Extending a lower bound as orbitals are added: 5 electrons in 6 orbitals of the radical [BH2][Ge]=[O] with its Ge–O bond stretched to 1.85 Å

The radical BGeH₂O (SMILES [BH2][Ge]=[O]), with its Ge–O bond stretched from 1.59 to 1.85 Å. Its heavy atoms lie in the xy plane. Bond lengths in Å: B–Ge 1.98. We keep 5 electrons in 6 localized ROHF/def2-SVP orbitals of the doublet, and freeze the other 42. Filled in the mean field: 1 = σ(B–Ge), 2 = σ(Ge–O). Half filled: 3 = π(B–Ge). Empty: 4 = σ*(Ge–O), 5 = σ*(B–Ge), 6 = πz*(Ge–O).

Let a_p and b_p remove an up and a down electron from orbital p, and E_pq = a_p†a_q + b_p†b_q. Then H = Σ h_pq E_pq + ½ Σ (pq|rs) (E_pq E_rs − δ_qr E_ps) is defined by these rounded integrals, with h_pq = h_qp and (pq|rs) = (qp|rs) = (rs|pq). Any others are set to zero. That can drop small repulsion integrals. With that and the rounding, this H is only a model of the active space. Energies are in millihartree.
h11 = −2005, h22 = −2081, h33 = −1496, h44 = −1366, h55 = −1238, h66 = −1507, h12 = −72, h13 = 8, h14 = −22, h15 = 85, h23 = 6, h24 = 11, h25 = −3, h34 = −9, h35 = −9, h45 = 144
(11|11) = 484, (11|22) = 274, (11|33) = 353, (11|44) = 280, (11|55) = 418, (11|66) = 328, (22|22) = 618, (22|33) = 265, (22|44) = 523, (22|55) = 269, (22|66) = 348, (33|33) = 321, (33|44) = 263, (33|55) = 327, (33|66) = 278, (44|44) = 476, (44|55) = 265, (44|66) = 338, (55|55) = 423, (55|66) = 289, (66|66) = 354
(12|12) = 20, (13|13) = 60, (14|14) = 21, (15|15) = 72, (16|16) = 42, (23|23) = 15, (24|24) = 138, (25|25) = 20, (26|26) = 14, (34|34) = 15, (35|35) = 24, (36|36) = 14, (45|45) = 12, (46|46) = 23, (56|56) = 18
(11|12) = −34, (11|13) = −18, (11|14) = −33, (11|15) = −12, (11|23) = 18, (11|24) = 49, (11|25) = −28, (11|34) = −19, (11|35) = −25, (22|12) = 40, (22|13) = 5, (22|14) = 34, (22|15) = −29, (22|23) = −43, (22|24) = −112, (22|25) = 50, (22|34) = 36, (22|35) = 19, (22|45) = −14, (33|12) = −13, (33|13) = −5, (33|14) = −14, (33|23) = 12, (33|24) = 18, (33|25) = −13, (33|34) = −8, (33|35) = −20, (44|12) = 30, (44|13) = 9, (44|14) = 25, (44|15) = −36, (44|23) = −33, (44|24) = −95, (44|25) = 36, (44|34) = 25, (44|35) = 17, (44|45) = −15, (55|12) = −31, (55|13) = −38, (55|14) = −16, (55|15) = 31, (55|23) = 14, (55|24) = 29, (55|25) = −35, (55|34) = −9, (55|35) = −29, (66|12) = 16, (66|13) = 13, (66|14) = 10, (66|15) = −44, (66|24) = 7, (66|25) = 9
(12|13) = 12, (12|14) = 17, (12|15) = −19, (12|23) = −5, (12|25) = 14, (12|34) = 5, (12|35) = 12, (13|14) = −7, (13|15) = −15, (13|25) = 14, (13|35) = 5, (13|45) = 13, (14|15) = −7, (14|25) = 7, (14|34) = 7, (14|35) = 11, (14|45) = −6, (15|23) = 6, (15|24) = −9, (15|25) = −16, (15|34) = 7, (15|35) = −23, (16|26) = 13, (16|36) = 12, (16|46) = 15, (16|56) = −24, (23|24) = 30, (23|25) = −6, (23|35) = −7, (23|45) = 5, (24|25) = −16, (24|34) = −22, (24|45) = 13, (25|34) = 7, (25|35) = 10, (26|36) = 5, (26|46) = 10, (26|56) = −6, (46|56) = −6

We have numbered the empty orbitals roughly in order of falling occupation, from a preliminary diagonalization of the whole active space. We begin with orbitals 1 to 5, dropping every term of H that has another, and then bring back orbital 6. H, E₀, the operators and the sums over orbitals always refer to the orbitals kept so far.

E₀ is the lowest energy of this finite-basis H for 5 electrons with total spin 1/2. ⟨H⟩ is linear in the moments γ_pq = ⟨E_pq⟩ and Γ(pq|rs) = ⟨E_pq E_rs⟩ − δ_qr γ_ps, the spin-free one- and two-electron reduced density matrices (RDMs). As H is real, we can take the state to be real, with γ_pq = γ_qp and Γ(pq|rs) = Γ(rs|pq) = Γ(qp|sr). Minimizing ⟨H⟩ over all values of the moments that meet a chosen set of necessary conditions is a semidefinite program, and gives a lower bound (the variational 2-RDM method, or bootstrap).

Our operators are the excitations E_pq, the triplet excitations M_pq = √6 b_p†a_q, the singlet pairs S_pq = b_q a_p + b_p a_q, the triplet pairs T_pq = √6 a_q a_p, the hole pairs S† and T†, and c_p = √2 a_p and c†. The square roots only clear fractions. Averaging a state over all directions of its spin leaves γ and Γ unchanged, so we always do so, for trial states too. Then γ and Γ determine the averages of our operators' products. Normal ordering gives
⟨E_pq†E_rs⟩ = δ_pr γ_qs + Γ(qp|rs)
⟨S_pq†S_rs⟩ = Γ(pr|qs) + Γ(ps|qr)
⟨T_pq†T_rs⟩ = Γ(pr|qs) − Γ(ps|qr)
For holes, add 2δ_pq w_rs + 2δ_rs w_pq − δ_ps w_rq − δ_rq w_ps to each Γ(pq|rs), where w = δ − γ.

The N-representability conditions that we impose are:
- Sum rules, two for the number of electrons and one for the total spin: Σ γ_pp = 5, Σ_r Γ(pq|rr) = 4γ_pq and Σ Γ(pq|qp) = −4.
- Box bounds: 0 ≤ γ_pp ≤ 2, 0 ≤ Γ(pp|qq) ≤ 4, and any other γ is within ±1 and Γ within ±2.
- ⟨A†A⟩ ≥ 0 for each single operator A above.
- The square O†O has ⟨O†O⟩ ≥ 0 for every real combination O of the operators in a chosen basis, so that their moment matrix ⟨A†B⟩ is positive semidefinite. It has a block for each type of operator, and the constant 1 counts as type E. Complete blocks give the P (S, T), Q (S†, T†) and G (E, M) conditions.

This H is small enough to diagonalize, so we do that first. To make a trial state, we take the main kets of the exact lowest state, and optimize and round their amplitudes. This trial state, which we don't normalize, gives an upper bound. In its kets, pq creates the singlet pair a_p†b_q† + a_q†b_p†, pp creates a_p†b_p†, and a lone p creates a_p†.
ψ = 200|11 22 3⟩ − 22|11 44 3⟩ − 11|22 55 3⟩ + 6|11 33 4⟩ − 5|11 44 2⟩ − 5|22 55 1⟩ + 4|11 45 3⟩ − 3|11 55 3⟩ − 3|12 33 5⟩ − 3|12 55 3⟩ − 3|22 33 5⟩ − 2|11 23 4⟩ + 2|11 23 5⟩ − 2|11 33 5⟩ + 2|11 55 2⟩ − 2|13 22 5⟩ − 2|14 25 3⟩ − 2|15 33 2⟩ − 2|22 44 3⟩ + 2|22 45 1⟩ + 2|22 45 3⟩ − |11 25 4⟩ − |12 44 3⟩ + |44 55 3⟩
Its energy is U ≈ −6373.439, and its correlation energy, counted from its first ket, is 24. The orbitals hold 1.99, 1.97, 1.00, 0.03 and 0.01 electrons. By the gap we mean U minus the lower bound, and by a gain or loss a rise or fall of the lower bound. We also solve with complete blocks beforehand, and use that bound and E₀ to judge our progress and decide when to stop.

We start with these operators in the basis:
Complete blocks: S, S†, T, T†
The bound is then −6390.84.

At each step we look for single operators or small groups that would rule out the current minimizer, and shortlist them, mainly by cheap estimates that use ψ. We try each candidate by solving again, and keep the one that raises the bound most per operator. Those that we show or work through are picked afterwards: the winner, and a sample that favours large gains and violations. Choices are made before rounding, and ties or very near ties are broken arbitrarily. Gains, losses and computed bounds follow from the rounded gaps, so a very small gain or loss shows as zero. Moments, matrix entries, weights and other diagnostics are each rounded from unrounded values, so they can disagree in the last digits, or show as zero when small. Numbers are computed in floating point unless they are called proved. Proved bounds are rounded outwards, and the windows between them come from the printed numbers, as do percentages. By the minimizer we mean the optimal moments, taken near their analytic centre if they aren't unique.

The dual solution is a certificate: it writes ⟨H⟩ as the bound plus nonnegative terms, such as weighted squares. A term's slack is its value in ψ, so the slacks add up to the gap and show where the bound, or ψ, falls short. In a tight certificate, an operator's square can therefore have a large weight only if the operator nearly annihilates ψ. A certificate's split into squares isn't unique, so squares that we quote in different places can come from different splits. If a square averages to −v at the minimizer, forcing it up to zero should raise the bound by about kv²/2, where k is its stiffness. A new operator often gains more than that, since it allows other squares too. One extra solve gives the stiffness of every square: 1/k = gᵀ(∇²Φ)⁻¹g, where g is the gradient of that average with respect to the independent moments, and Φ = −μ Σ log det is the interior-point solver's barrier, summed over the blocks and scalar inequalities, at the central path's point with μ = gap/200.

Step 1. The gap is 17.40. We try 22 candidates, and show 7.
Terms with most slack, taking at most one from each block: the square of T45 + 0.39 T14 + 0.22 T35 + 0.21 T25 + … with weight 36 has 3.0; the square of T12† − 0.44 T24† + 0.41 T25† + 0.22 T14† + … with weight 43 has 2.9; the square of S55 − 0.84 S35 + 0.62 S44 + 0.35 S33 + … with weight 41 has 1.7.
(a) The minimizer has Γ(15|24) = 0.29 (0.02 in ψ; coefficient −18 in ⟨H⟩, counting every term with this moment), Γ(15|15) = −0.20 (−0.11 in ψ; coefficient 72 in ⟨H⟩), γ11 = 1.97, γ22 = 1.96, γ55 = 0.028, Γ(15|42) = 0.00, Γ(15|51) = −0.006 and Γ(24|42) = 0.00. For O = E15 − 0.1 E42 + 0.1 E51,
⟨O†O⟩ = [γ55 + Γ(15|51)] + 0.01[γ22 + Γ(24|42)] + 0.01[γ11 + Γ(15|51)] − 0.2Γ(15|24) + 0.2Γ(15|15) − 0.02Γ(15|42) = 0.022 + 0.020 + 0.020 − 0.058 − 0.040 + 0.000 = −0.036, against 0.022 in ψ.
Adding E15, E42 and E51 would give the enlarged matrix the lowest eigenvalue −0.039, whose eigenvector's square has stiffness 1400, which suggests a gain of 1.1. They gain 1.95.
(b) The minimizer has Γ(15|24) = 0.29 (0.02 in ψ; coefficient −18 in ⟨H⟩). For A = E15, B = E24, C = E42 and D = E51,
⟨A†A⟩ = γ55 + Γ(15|51) = 0.02
⟨A†B⟩ = Γ(15|42) = 0.002, ⟨B†B⟩ = γ44 + Γ(24|42) = 0.04
⟨A†C⟩ = Γ(15|24) = 0.29, ⟨B†C⟩ = Γ(24|24) = −0.26, ⟨C†C⟩ = γ22 + Γ(24|42) = 1.96
⟨A†D⟩ = Γ(15|15) = −0.20, ⟨B†D⟩ = Γ(15|24) = 0.29, ⟨C†D⟩ = Γ(15|42) = 0.00, ⟨D†D⟩ = γ11 + Γ(15|51) = 1.97
So O = A − B − 0.3C + 0.2D has ⟨O†O⟩ = −0.21, against 0.10 in ψ.
Adding E15, E24, E42 and E51 would give eigenvalue −0.10 and stiffness 410, so we expect 2.1. They gain 3.30.
Gains from other candidates: E15, E24 and E42 → 1.63; E25 and E41 → 0.21; E35 and E45 → 0.33; M15, M24, M42 and M51 → 0.47; M15, M32 and M51 → 0.12.
We keep E15, E24, E42 and E51.

In tables, O combines the new operators, and perhaps some already in the basis, so that its square has a negative average at the minimizer.

Steps 2 to 5, showing only what we keep:
step | gap | add | O | ⟨O†O⟩ | in ψ | gain
2 | 14.10 | E22, E32, E33 | E15 + 0.6 E33 − 0.3 E22 − 0.1 E32 + 0.1 E51 | −0.048 | 0.022 | 1.52
3 | 12.58 | E25, E31, E41, E43 | E25 + 0.2 E43 + 0.1 E31 + 0.1 E41 | −0.049 | 0.056 | 2.50
4 | 10.08 | E35 | E24 − 0.8 E35 + 0.2 E42 + 0.1 E32 | −0.022 | 0.025 | 0.61
5 | 9.47 | E14, E23, E52, E53 | E14 − E23 + 0.6 E25 + 0.2 E53 + 0.1 E52 | −0.048 | 0.055 | 1.76

With 16 operators added, the gap is 7.71. We stop here to keep the program small. We try removing each operator in turn, and drop T13, T23, T34†, T35† and T45†, which add little. The gap is then 8.04.

The sum-of-squares certificate for the conditions that we chose, rounded to rational numbers and verified in exact arithmetic, proves E₀ ≥ −6381.49.

With the trial state, we have proved −6381.49 ≤ E₀ ≤ −6373.43, a window of 8.06, or 34% of ψ's correlation energy. Our earlier diagonalization gave E₀ ≈ −6373.89, so the lower bound is off by 7.60 and the upper by 0.46.

Now bring back orbital 6, πz*(Ge–O). That can lower E₀, so the last lower bound need not hold.

As before, we first diagonalize H, solve with complete blocks, and make a trial state:
ψ = 200|11 22 3⟩ − 22|11 44 3⟩ − 11|22 55 3⟩ − 7|22 66 3⟩ + 6|11 33 4⟩ − 5|11 44 2⟩ − 5|22 55 1⟩ + 4|11 45 3⟩ + 4|22 66 1⟩ − 3|11 55 3⟩ − 3|12 33 5⟩ − 3|12 55 3⟩ + 3|12 66 3⟩ − 3|22 33 5⟩ + 2|11 23 5⟩ − 2|11 33 5⟩ + 2|11 55 2⟩ − 2|14 25 3⟩ − 2|15 33 2⟩ − 2|22 44 3⟩ + 2|22 45 1⟩ + 2|22 45 3⟩ − |12 44 3⟩ + |44 55 3⟩
Its energy is U ≈ −6375.319, and its correlation energy, counted from its first ket, is 26. The orbitals hold 1.99, 1.97, 1.00, 0.03, 0.01 and 0.00 electrons.

With the basis that we have, the bound is −7362.

No operator in the basis acts on the new orbital yet. So for as long as box bounds account for over 30% of the gap, we try whole classes of operators that do, and keep the class that gains most per operator if it closes at least a fifth of the gap. The gap is 987.
The off-diagonal moments that lower the minimizer's energy most, relative to ψ, are Γ(16|65) = 2 (0.00 in ψ; coefficient −48 in ⟨H⟩), Γ(16|56) = 2 (0.00 in ψ; coefficient −48 in ⟨H⟩), Γ(16|16) = −2 (−0.07 in ψ; coefficient 42 in ⟨H⟩) and Γ(15|66) = 0.74 (0.00 in ψ; coefficient −88 in ⟨H⟩).
add | gain
E16, E26, E36, E46, E56 | 355
E16, E26, E36, E46, E56, E61, E62, E63, E64, E65, E66 | 942
E61, E62, E63, E64, E65 | 269
M16, M26, M36, M46, M56 | 154
M16, M26, M36, M46, M56, M61, M62, M63, M64, M65, M66 | 658
M61, M62, M63, M64, M65 | 37
S16, S26, S36, S46, S56, S66 | 928
S16†, S26†, S36†, S46†, S56†, S66† | 862
T16, T26, T36, T46, T56 | 185
T16†, T26†, T36†, T46†, T56† | 43
We keep S16, S26, S36, S46, S56 and S66.

Step 1. The gap is 59.3. We try 22 candidates, and show 9.
Slack in each block or other part of the certificate, leaving out any that rounds to zero: single operators 5, E 7, S 32, S† 7, T 6, T† 2.
Terms with most slack: the square of S66 − 0.52 S15 + 0.4 S11 + 0.37 S44 + … with weight 27 has 17; the square of T14 + 0.75 T15 − 0.44 T24 + 0.41 T45 + … with weight 27 has 5.
Off the diagonal, the energy is lowered most by γ45 = −0.18 (−0.01 in ψ; coefficient 288 in ⟨H⟩), γ12 = 0.22 (0.00 in ψ; coefficient −144 in ⟨H⟩) and Γ(11|24) = −0.30 (0.00 in ψ; coefficient 98 in ⟨H⟩).
add | lowest eigenvector of the enlarged matrix | eigenvalue −v | eigenvector's square in ψ | k | kv²/2 | gain
1 | 0.6 E14 + 0.4 E22 + 0.3 E35 − 0.6 + … | −0.091 | 0.050 | 660 | 2.7 | 4.0
E11 | 0.6 E22 − 0.6 E11 − 0.3 E24 + 0.3 E35 + … | −0.60 | 0.11 | 140 | 25 | 28.0
E44 | 0.6 E25 + 0.5 E15 + 0.4 E44 + 0.3 E14 + … | −0.042 | 0.032 | 460 | 0.4 | 1.3
E54 | 0.8 E54 − 0.4 E14 − 0.4 E24 − 0.1 E33 + … | −0.15 | 0.048 | 130 | 1.5 | 2.3
E66 | 0.6 E66 − 0.6 E24 − 0.3 E33 − 0.3 E42 + … | −0.78 | 0.13 | 30 | 9.1 | 13.1
S66† | 0.7 S11† + 0.3 S12† + 0.3 S22† + 0.3 S66† + … | −0.41 | 0.36 | 140 | 12 | 15.8
T26, T46 | 0.7 T46 − 0.7 T26 | −1.3 | <0.01 | 14 | 12 | 13.7
T16†, T26† | 0.7 T26† + 0.7 T16† | −1.4 | 0.05 | 12 | 12 | 10.8
T16†, T26†, T46† | 0.7 T26† + 0.6 T16† − 0.2 T46† | −1.7 | 0.27 | 10 | 14 | 13.3
We keep E11, which counts the electrons in σ(B–Ge). To see why E22 and E11 go together, note that E22|11 22 3⟩ = E11|11 22 3⟩. So this ket of ψ is annihilated by E22 − E11. Its square averages to 0.076 in ψ, against 3.9 for E22 alone. The new certificate has E11 in the square of E22 − 0.86 E24 − 0.79 E11 − 0.19 E42 + …, with weight 43, and its cross terms with E11 supply 70 of the coefficient 98 of Γ(11|24) in ⟨H⟩.

Step 2. The gap is 31.3. We try 22 candidates, and show 11.
Slack by part: single operators 1.0, E 7.5, S 14.5, S† 3.6, T 3.1, T† 1.6.
(a) The minimizer has γ66 = 0.13 (0.00 in ψ) and Γ(12|66) = −0.16 (0.00 in ψ; coefficient 32 in ⟨H⟩). For A = T16† and B = T26†,
⟨A†A⟩ = 6 − 3γ11 − 3γ66 + Γ(11|66) − Γ(16|61) = 0.02
⟨A†B⟩ = −3γ12 + Γ(12|66) − Γ(16|62) = −0.45, ⟨B†B⟩ = 6 − 3γ22 − 3γ66 + Γ(22|66) − Γ(26|62) = 0.11
So O = A + 0.9B has ⟨O†O⟩ = −0.70, against 0.075 in ψ.
Adding T16† and T26† would give eigenvalue −0.39 and stiffness 19, so we expect 1.4. They gain 3.0, though neither helps alone.
(b) The minimizer has Γ(12|33) = 0.18 (0.00 in ψ; coefficient −26 in ⟨H⟩), γ22 = 1.90 (1.97 in ψ), γ33 = 0.88, Γ(12|21) = −1.90, Γ(12|22) = 0.03, Γ(22|22) = 1.88, Γ(22|33) = 1.65 and Γ(33|33) = 0.02. For O = E12 − 0.6 E33 + 0.2 E22,
⟨O†O⟩ = [γ22 + Γ(12|21)] + 0.36[γ33 + Γ(33|33)] + 0.04[γ22 + Γ(22|22)] − 1.2Γ(12|33) + 0.4Γ(12|22) − 0.24Γ(22|33) = 0.000 + 0.324 + 0.151 − 0.216 + 0.012 − 0.396 = −0.125, against 0.055 in ψ.
Adding E12 would give eigenvalue −0.12 and stiffness 340, so we expect 2.4. It gains 5.0.
(c) The minimizer has Γ(16|16) = −0.41 (−0.07 in ψ; coefficient 42 in ⟨H⟩), Γ(13|13) = −0.096 (0.00 in ψ; coefficient 60 in ⟨H⟩), Γ(11|11) = 1.935 (1.98 in ψ), γ11 = 1.935, γ66 = 0.13, Γ(36|36) = 0.02 and Γ(66|66) = 0.13. For O = S11† + 0.3 S33† + 0.2 S66†,
⟨O†O⟩ = [4 − 4γ11 + 2Γ(11|11)] + 0.09[4 − 4γ33 + 2Γ(33|33)] + 0.04[4 − 4γ66 + 2Γ(66|66)] + 1.2Γ(13|13) + 0.8Γ(16|16) + 0.24Γ(36|36) = 0.130 + 0.047 + 0.150 − 0.115 − 0.328 + 0.005 = −0.111, against 0.12 in ψ.
Adding S66† would give eigenvalue −0.18 and stiffness 230, so we expect 3.7. It gains 6.8.
Gains from other candidates: E12, E54 and E66 → 7.4; E21 → 3.5; E34 → 1.6; E45 → 1.1; M24 and M25 → 2.2; T13 → 0.2; T46 and T56 → 4.5; T34† → 0.3.
We keep S66†, which puts a singlet pair into πz*(Ge–O). The new certificate has S66† in the square of S11† + 0.43 S24† + 0.42 S13† + 0.19 S66† + …, with weight 38, and its cross terms with S66† supply 29 of the coefficient 42 of Γ(16|16) in ⟨H⟩.

Step 3. The gap is 24.53. We try 20 candidates, and show 7.
Terms with most slack: the square of E24 − 0.92 E22 − 0.69 E25 + 0.65 E11 + … with weight 44 has 4.3; the square of S11† + 0.42 S22† + 0.41 S24† + 0.35 S12† + … with weight 39 has 3.8.
Off the diagonal, the energy is lowered most by γ45 = −0.05 (−0.01 in ψ; coefficient 288 in ⟨H⟩), Γ(24|24) = −0.29 (−0.22 in ψ; coefficient 138 in ⟨H⟩), Γ(16|16) = −0.24 (−0.07 in ψ; coefficient 42 in ⟨H⟩) and Γ(15|15) = −0.19 (−0.11 in ψ; coefficient 72 in ⟨H⟩).
add | eigenvector | −v | in ψ | k | kv²/2 | gain
E12 | 0.7 E12 − 0.5 E33 + 0.4 E22 + 0.2 E25 + … | −0.086 | 0.021 | 460 | 1.7 | 3.34
E13 | 0.7 E13 + 0.6 E23 + 0.2 E25 + 0.2 E24 + … | −0.10 | 0.014 | 190 | 1.0 | 1.93
E21 | 0.7 E21 − 0.5 E33 − 0.3 E23 − 0.2 E24 + … | −0.077 | 0.027 | 340 | 1.0 | 2.82
E34 | 0.6 E34 + 0.5 E35 + 0.4 E22 − 0.4 E11 + … | −0.044 | 0.019 | 650 | 0.63 | 1.75
E44 | 0.5 E22 − 0.5 E11 + 0.4 E44 + 0.3 E35 + … | −0.029 | 0.014 | 1800 | 0.76 | 1.85
T46, T56 | 0.7 T46 + 0.7 T56 | −0.18 | 0 | 100 | 1.6 | 3.10
T16†, T26† | 0.7 T16† + 0.7 T26† | −0.36 | 0.043 | 22 | 1.4 | 2.88
We keep E12, which moves an electron from σ(Ge–O) to σ(B–Ge). Since E12 puts an electron into the nearly full σ(B–Ge), it nearly annihilates ψ, and its square averages to only 0.013 there. The new certificate has E12 in the square of E25 + 0.64 E22 + 0.63 E12 − 0.54 E24 + …, with weight 50, and its cross terms with E12 supply 40 of the coefficient 80 of Γ(12|22) in ⟨H⟩.

Step 4. The gap is 21.19. We try 19 candidates, and show 8.
(a) The minimizer has Γ(24|55) = −0.041 (0.00 in ψ; coefficient 58 in ⟨H⟩), Γ(24|24) = −0.281 (−0.22 in ψ; coefficient 138 in ⟨H⟩), γ22 = 1.94, γ44 = 0.050, γ55 = 0.045, Γ(24|42) = 0.001 and Γ(55|55) = 0.031. For O = E24 + 0.5 E55 + 0.15 E42,
⟨O†O⟩ = [γ44 + Γ(24|42)] + 0.25[γ55 + Γ(55|55)] + 0.0225[γ22 + Γ(24|42)] + 1.15Γ(24|55) + 0.3Γ(24|24) = 0.0510 + 0.0190 + 0.0437 − 0.0472 − 0.0843 = −0.0178, against 0.011 in ψ.
Adding E55 would give eigenvalue −0.041 and stiffness 1000, so we expect 0.84. It gains 2.59.
(b) The minimizer has Γ(11|34) = 0.12 (0.01 in ψ; coefficient −38 in ⟨H⟩). For A = E34, B = E35, C = E11 and D = E22,
⟨A†A⟩ = γ44 + Γ(34|43) = 0.040
⟨A†B⟩ = γ45 + Γ(34|53) = −0.039, ⟨B†B⟩ = γ55 + Γ(35|53) = 0.045
⟨A†C⟩ = Γ(11|34) = 0.116, ⟨B†C⟩ = Γ(11|35) = 0.027, ⟨C†C⟩ = γ11 + Γ(11|11) = 3.90
⟨A†D⟩ = Γ(22|34) = 0.056, ⟨B†D⟩ = Γ(22|35) = −0.014, ⟨C†D⟩ = Γ(11|22) = 3.841, ⟨D†D⟩ = γ22 + Γ(22|22) = 3.87
So O = A + 0.8B − 0.6C + 0.6D has ⟨O†O⟩ = −0.073, against 0.031 in ψ.
Adding E34 would give eigenvalue −0.043 and stiffness 480, so we expect 0.44. It gains 1.39.
Gains from other candidates: the constant → 0.36; E13 → 0.53; E45 → 0.21; M24 and M25 → 0.95; T46 and T56 → 2.56; T34† → 0.13.
We keep E55, which counts the electrons in σ*(B–Ge).

Step 5. The gap is 18.60. We try 19 candidates, and show 8.
(a) The minimizer has Γ(45|66) = −0.07 (0.00 in ψ; coefficient 0 in ⟨H⟩), Γ(46|65) = 0.07 (0.00 in ψ; coefficient −12 in ⟨H⟩), Γ(44|66) = 0.00, Γ(46|64) = 0.00, Γ(55|66) = 0.00 and Γ(56|65) = 0.00. For O = T46 + T56,
⟨O†O⟩ = [Γ(44|66) − Γ(46|64)] + [Γ(55|66) − Γ(56|65)] + 2[Γ(45|66) − Γ(46|65)] = 0.00 + 0.00 − 0.28 = −0.28, against 0 in ψ.
Adding T46 and T56 would give eigenvalue −0.14 and stiffness 120, so we expect 1.2. They gain 2.31, though neither helps alone.
(b) The minimizer has Γ(35|44) = −0.031 (−0.001 in ψ; coefficient 34 in ⟨H⟩) and Γ(11|35) = 0.023 (−0.002 in ψ; coefficient −50 in ⟨H⟩). For A = E35, B = E11, C = E22 and D = E44,
⟨A†A⟩ = γ55 + Γ(35|53) = 0.027
⟨A†B⟩ = Γ(11|35) = 0.023, ⟨B†B⟩ = γ11 + Γ(11|11) = 3.928
⟨A†C⟩ = Γ(22|35) = −0.003, ⟨B†C⟩ = Γ(11|22) = 3.861, ⟨C†C⟩ = γ22 + Γ(22|22) = 3.876
⟨A†D⟩ = Γ(35|44) = −0.031, ⟨B†D⟩ = Γ(11|44) = 0.069, ⟨C†D⟩ = Γ(22|44) = 0.005, ⟨D†D⟩ = γ44 + Γ(44|44) = 0.095
So O = A − 0.7B + 0.7C + 0.7D has ⟨O†O⟩ = −0.029, against 0.018 in ψ.
Adding E44 would give eigenvalue −0.039 and stiffness 1300, so we expect 1.0. It gains 2.91.
(c) The minimizer has γ45 = −0.023 (−0.007 in ψ; coefficient 288 in ⟨H⟩), Γ(34|53) = −0.012 (0.004 in ψ; coefficient 0 in ⟨H⟩), Γ(34|43) = −0.033 (−0.014 in ψ; coefficient 15 in ⟨H⟩), γ44 = 0.048, γ55 = 0.026 and Γ(35|53) = 0.001. For O = E34 + 0.8 E35,
⟨O†O⟩ = [γ44 + Γ(34|43)] + 0.64[γ55 + Γ(35|53)] + 1.6[γ45 + Γ(34|53)] = 0.015 + 0.017 − 0.056 = −0.024, against 0.012 in ψ.
Adding E34 would give eigenvalue −0.040 and stiffness 670, so we expect 0.54. It gains 1.19.
Gains from other candidates: the constant → 1.74; E45 and E66 → 1.51; E66 → 0.53; M11, M22 and M66 → 1.36; T34† → 0.14.
We keep E44, which counts the electrons in σ*(Ge–O). The sum E22 + E44 counts the electrons in σ(Ge–O) and σ*(Ge–O) together, and that number fluctuates much less than its parts: its variance is 0.0059 in ψ, against 0.052 for E44 alone. The new certificate has E44 in the square of E24 − 0.98 E22 − 0.81 E25 − 0.63 E44 + …, with weight 44.

Step 6. The gap is 15.69. We try 18 candidates, and show 7.
Terms with most slack: the square of E25 + 0.87 E22 − 0.76 E24 − 0.62 E11 + … with weight 49 has 1.9; the square of S11† + 0.42 S13† + 0.42 S22† + 0.4 S12† + … with weight 42 has 1.8; the square of S66 − 0.44 S15 + 0.4 S35 + 0.38 S44 + … with weight 34 has 1.7.
Off the diagonal, the energy is lowered most by Γ(24|24) = −0.26 (−0.22 in ψ; coefficient 138 in ⟨H⟩), γ45 = −0.027 (−0.007 in ψ; coefficient 288 in ⟨H⟩), Γ(22|24) = 0.022 (0.000 in ψ; coefficient −224 in ⟨H⟩) and Γ(11|34) = 0.13 (0.01 in ψ; coefficient −38 in ⟨H⟩).
add | eigenvector | −v | in ψ | k | kv²/2 | gain
E34 | 0.7 E34 + 0.4 E14 + 0.3 E35 − 0.3 E11 + … | −0.044 | 0.015 | 890 | 0.86 | 1.52
E54 | 0.5 E54 + 0.4 E55 − 0.3 E22 − 0.3 E35 + … | −0.011 | 0.012 | 3800 | 0.23 | 0.49
M24, M25 | 0.8 M25 + 0.5 M24 | −0.052 | 0.013 | 360 | 0.49 | 0.68
M44, M45 | 0.9 M44 + 0.5 M45 | −0.035 | 0.0059 | 1100 | 0.67 | 1.32
T23 | 0.8 T24 + 0.3 T35 + 0.3 T15 − 0.06 T23 + … | −0.0086 | 0.018 | 1200 | 0.04 | 0.18
T46, T56 | 0.7 T46 + 0.7 T56 | −0.10 | 0 | 110 | 0.55 | 1.12
T35† | 0.6 T12† − 0.5 T24† + 0.4 T25† + 0.03 T35† + … | −0.0033 | 0.015 | 3900 | 0.02 | 0.07
We keep E34, which moves an electron from σ*(Ge–O) to π(B–Ge). Since E34 takes an electron from the nearly empty σ*(Ge–O), it nearly annihilates ψ, and its square averages to only 0.014 there. The new certificate has E34 in the square of E34 + 0.9 E35 − 0.89 E24 − 0.49 E11 + …, with weight 20, and its cross terms with E34 supply −19 of the coefficient −38 of Γ(11|34) in ⟨H⟩.

Steps 7 and 8, showing only what we keep:
step | gap | add | O | ⟨O†O⟩ | in ψ | gain
7 | 14.17 | M44, M45 | M44 + 0.7 M45 | −0.040 | 0.010 | 0.90
8 | 13.27 | M11, M22, M55 | M22 + 0.7 M11 + 0.7 M55 | −0.10 | 0.008 | 1.69

With 17 operators added, the gap is 11.58. We stop here, and accept this gap against the 6.71 that complete blocks would leave. We try removing each operator in turn, and drop T13† and T15†, which add little. The gap is then 11.81.

The sum-of-squares certificate for the conditions that we chose, rounded to rational numbers and verified in exact arithmetic, proves E₀ ≥ −6387.14. These are some of its main squares:
weight | operator | slack
277 | E24 − 0.19 E22 + 0.16 E11 − 0.12 E44 + … | 0.4
101 | S11† + 0.14 S33† + 0.08 S55† − 0.08 S13† + … | 1.0
78 | S22† − 0.28 S24† + 0.16 S14† − 0.16 S15† + … | 0.4
66 | S44 − 0.36 S24 + 0.2 S45 + 0.12 S22 + … | 0.2
64 | S55 + 0.34 S15 − 0.23 S45 − 0.18 S25 + … | 0.3
The sum E22 + E44 counts the electrons in σ(Ge–O) and σ*(Ge–O) together, and that number fluctuates much less than its parts: its variance is 0.0059 in ψ, against 0.057 for E22 alone.

With the trial state, we have proved −6387.14 ≤ E₀ ≤ −6375.31, a window of 11.83, or 46% of ψ's correlation energy. Our earlier diagonalization gave E₀ ≈ −6376.23, so the lower bound is off by 10.91 and the upper by 0.92.

Here is a summary, with the gaps that complete blocks would leave, alone and with the T1 and T2 conditions (⟨O†O + OO†⟩ ≥ 0 for every cubic O):
orbitals | operators kept | gap | with P, Q and G | with T1 and T2 too
5 | 61 | 8.04 | 3.67 | 0.599
6 | 76 | 11.81 | 6.71 | 1.481